14 repelling beads joined by 13 springs into a star with arms of 1, 2, 2, 2, 3 and 3 springs

Classical beads a to n move in three dimensions. Each of the springs ab, bc, cd, de, df, dh, dj, dl, fg, hi, jk, lm, mn has the energy r²/2, and each of the 91 pairs of beads adds 1/r², r being their distance. Springs can cross. Enclose the lowest energy E₀.

Bounds are rounded outwards (lower ones down, upper ones up), the best c down, and energies in other dimensions up. Unless stated otherwise, gaps come from the printed bounds, and shares of the gap are rounded so that they add up.

For any w > 0, 1/r² ≥ m(w) − wr²/2 with m = √(2w), and equality at w = 2/r⁴. Giving each pair a weight w leaves Σ m(w) plus a quadratic form in the positions, with the matrix Ω = L − L(w), where L is the springs' graph Laplacian and L(w) that of the weights. So Ω ⪰ 0 proves E₀ ≥ Σ m(w).

Equal weights. The degrees are 1, 2, 2, 6, 1, 2, 1, 2, 1, 2, 1, 2, 2, 1, and det(λ − L) = λ(λ² − 3λ + 1)²(λ³ − 5λ² + 6λ − 1)(λ⁶ − 15λ⁵ + 78λ⁴ − 183λ³ + 202λ² − 96λ + 14). Its lowest nonzero root, 0.19806, must cover the eigenvalue 14w of L(w), so w = 0.01414 (rounded down) and E₀ ≥ 15.30.

Paths. There are 13, 22, 27, 20, 8, 1 pairs at graph distances D = 1, 2, 3, 4, 5, 6. Try w = c/D⁴. By Cauchy–Schwarz a pair's r² is at most D times the sum of r² along a shortest path, so it loads each spring there by c/D³, shared equally among such paths. The loads, divided by c, are
cd dl: 1 + 6/8 + 10/27 + 10/64 + 5/125 + 1/216 = 2.3213
df dh dj: 1 + 6/8 + 9/27 + 6/64 + 2/125 = 2.1931
de: 1 + 5/8 + 5/27 + 2/64 = 1.8414
bc lm: 1 + 2/8 + 6/27 + 9/64 + 5/125 + 1/216 = 1.6575
fg hi jk: 1 + 1/8 + 5/27 + 4/64 + 2/125 = 1.3887
ab mn: 1 + 1/8 + 1/27 + 5/64 + 4/125 + 1/216 = 1.2768
Loads up to 1 keep Ω ⪰ 0, so c ≈ 0.4308. The unrounded c gives m ≈ 0.9282, 0.2321, 0.1031, 0.0580, 0.0371, 0.0258 and E₀ ≥ 21.43. Testing Ω directly allows c = 0.5726, for 24.71.

Free weights. E is convex in the Gram matrix of the beads, so its minimum in 13 dimensions is easy to find, and its unrounded distances give the best w, here rounded down.
pairs | D | r | w | m | r in 3D
ab mn | 1 | 1.261 | 0.791 | 1.2578 | 1.26
bc lm | 1 | 1.372 | 0.564 | 1.0621 | 1.38
cd dl | 1 | 1.612 | 0.296 | 0.7694 | 1.64
de | 1 | 1.435 | 0.472 | 0.9716 | 1.43
df dh dj | 1 | 1.567 | 0.331 | 0.8136 | 1.57–1.58
fg hi jk | 1 | 1.295 | 0.71 | 1.1916 | 1.30
ac ln | 2 | 2.633 | 0.0416 | 0.2884 | 2.64
bd dm | 2 | 2.983 | 0.0252 | 0.2245 | 3.02
ce el | 2 | 2.309 | 0.0703 | 0.3750 | 2.11
cf ch cj fl hl jl | 2 | 2.487 | 0.0523 | 0.3234 | 2.28–2.35
cl | 2 | 2.568 | 0.0459 | 0.3030 | 3.28
dg di dk | 2 | 2.862 | 0.0297 | 0.2437 | 2.87–2.88
ef eh ej | 2 | 2.284 | 0.0735 | 0.3834 | 2.10–3.00
fh fj hj | 2 | 2.427 | 0.0576 | 0.3394 | 2.26–3.17
ad dn | 3 | 4.244 | 0.00616 | 0.1110 | 4.28
be em | 3 | 3.479 | 0.0136 | 0.1649 | 3.23
bf bh bj fm hm jm | 3 | 3.667 | 0.011 | 0.1483 | 3.41–3.52
bl cm | 3 | 3.765 | 0.00995 | 0.1411 | 4.65
cg ci ck gl il kl | 3 | 3.592 | 0.012 | 0.1549 | 3.31–3.40
eg ei ek | 3 | 3.381 | 0.0152 | 0.1744 | 3.17–4.30
fi fk gh gj hk ij | 3 | 3.524 | 0.0129 | 0.1606 | 3.32–4.46
ae en | 4 | 4.650 | 0.00427 | 0.0924 | 4.39
af ah aj fn hn jn | 4 | 4.842 | 0.00363 | 0.0852 | 4.56–4.69
al cn | 4 | 4.949 | 0.00333 | 0.0816 | 5.91
bg bi bk gm im km | 4 | 4.583 | 0.00453 | 0.0952 | 4.17–4.34
bm | 4 | 4.787 | 0.0038 | 0.0872 | 6.02
gi gk ik | 4 | 4.426 | 0.00521 | 0.1021 | 4.15–5.76
ag ai ak gn in kn | 5 | 5.636 | 0.00198 | 0.0629 | 5.15–5.37
am bn | 5 | 5.858 | 0.00169 | 0.0581 | 7.28
an | 6 | 6.836 | 0.000915 | 0.0428 | 8.53
Ω has the diagonal 0.134, 0.544, 0.776, 3.791, 0.086, 0.611, 0.172, 0.611, 0.172, 0.611, 0.172, 0.776, 0.544, 0.134, and exact elimination finds only the positive pivots 0.134, 0.219, 0.133, 0.640, 0.002, 0.431, 0.001, 0.394, 0.001, 0.329, 0.0009, 0.107, 0.005. So E₀ ≥ 26.58. Weights of 14 digits (0.02 s) give 26.60, and with the best of 150 descents in 3D,
26.60 ≤ E₀ ≤ 26.99.

Relative to the upper bound, the gap is 43% with equal weights, 21% with paths, 8.4% with the best c and 1.4% with free weights. The relaxed optimum spans 5 dimensions (numerically), with Σx² = 38.1, 24.2, 12.7, 12.7, 3.05 along its principal axes. The trial has Σx² = 59.9, 21.6, 13.1. Of the gap, from unrounded values, 0.2% is the quadratic form Ω, and the tangents lose 99.8%, led by the rows of ef (18.2%), fh (14.7%) and fi (10.7%). The best energies found in 1D (58.47) and in 2D (28.29) obey the same bound.